Certified correlations of a spin-(3/2, ½, 1) Heisenberg strip with three sites, five squares and one pendant spin per cell

Each cell n ∈ ℤ has spins aₙ, bₙ and cₙ of lengths 3/2, ½ and 1 (ħ = 1), and

H = Σₙ [aₙ·bₙ + aₙ·cₙ + cₙ·aₙ₊₂ + aₙ·aₙ₊₁ + cₙ·cₙ₊₁].

Bound the mean of O = aₙ·aₙ₊₁, averaged over n, in every ground state, and then other correlations.

Bounds, including those on probabilities, are rounded outwards (lower ones down, upper ones up). Widths and probabilities come from the printed bounds.

The spectrum of O runs from −3.75 to 2.25. A matrix-product state of bond dimension χ = 48 has energy at most U = −8.0038 per cell. A ground state of H is a trial state for H + tΣₙO, so if that operator's energy is at least L(t), then t⟨O⟩ ≥ L(t) − U.

For t = −1, that operator is the sum of the translates of

K = a₂·b₂ + a₂·c₂ + c₁·a₃ + c₁·c₂.

The lowest sectors of K begin at −6.8322 for total spin ½, −6.148 for 3/2 and −4.648 for 5/2. So ⟨O⟩ ≤ (−6.833 + 8.0038)/(−1) ≤ −1.170.

Averaged over translations, any state's density matrix on the consecutive sites a₁, b₁, c₁, a₂, b₂, c₂, a₃ (written a₁…a₃) has equal marginals on its first and last four spins. Minimizing the energy over all such matrices, at round values of t picked with hindsight from the optimization below, gives:

t | L(t) | ⟨O⟩
−2 | −6.580 | ≤ −0.711
−1 | −6.078 | ≤ −1.925
−0.5 | −7.339 | ≤ −1.329
10 | −37.365 | ≥ −2.937
20 | −66.600 | ≥ −2.930
50 | −155.718 | ≥ −2.955

With t optimized for each side, and shown rounded, the interval closes as follows. A longer cluster gave a lower L(0) and is left out. Each row rests on separate certificates, which are not printed. Widths are fractions of the operator's spectral range.

best cluster tried of each length, by L(0) | L(0) | best t (lower, upper) | ⟨O⟩ | width | time
c₁…a₃ | −9.398 | 7.16, −1.1858 | −3.617 to −1.239 | 40% | 0.1 s
b₁…a₃ | −9.398 | 7.15, −1.1857 | −3.617 to −1.239 | 40% | 0.2 s
a₁…a₃ | −8.675 | 16.2, −1.152 | −2.929 to −1.977 | 16% | 1 s

Without any U, a₁…a₃ allows −3.001 to 2.25; with U = −6.99999 (χ = 1), −2.972 to −1.126; with U = −7.506 (χ = 2), −2.954 to −1.550; with U = −7.886 (χ = 4), −2.936 to −1.875.

The same method bounds other means. The last two columns, from the density matrix that gives L(0) and from the trial state, are uncertified.

operator | spectral range | proved on a₁…a₃ | width | at L(0) | trial state
aₙ·bₙ | 2 | −1.25 to −0.161 | 54% | −1.026 | −0.972
aₙ·cₙ | 4 | −2.219 to −0.884 | 33% | −1.702 | −1.695
cₙ·aₙ₊₂ | 4 | −2.343 to −1.116 | 31% | −1.946 | −1.694
aₙ·aₙ₊₁ | 6 | −2.929 to −1.977 | 16% | −2.718 | −2.487
cₙ·cₙ₊₁ | 3 | −1.804 to −0.517 | 43% | −1.282 | −1.156
bₙ·cₙ | 1.5 | −0.076 to 0.5 | 38% | 0.476 | 0.472
cₙ·aₙ₊₁ | 4 | 1.033 to 1.5 | 12% | 1.461 | 1.483
(cₙ·aₙ₊₁)² | 5.25 | 2.030 to 2.603 | 11% | 2.231 | 2.241
bₙ·aₙ₊₁ | 2 | −0.042 to 0.75 | 40% | 0.724 | 0.705

These averages over n have consequences. The spins aₙ and bₙ add up to 1 with mean probability 45.5 to 100.0%. The signs of ⟨bₙ·cₙ⟩ and ⟨bₙ·aₙ₊₁⟩ stay open.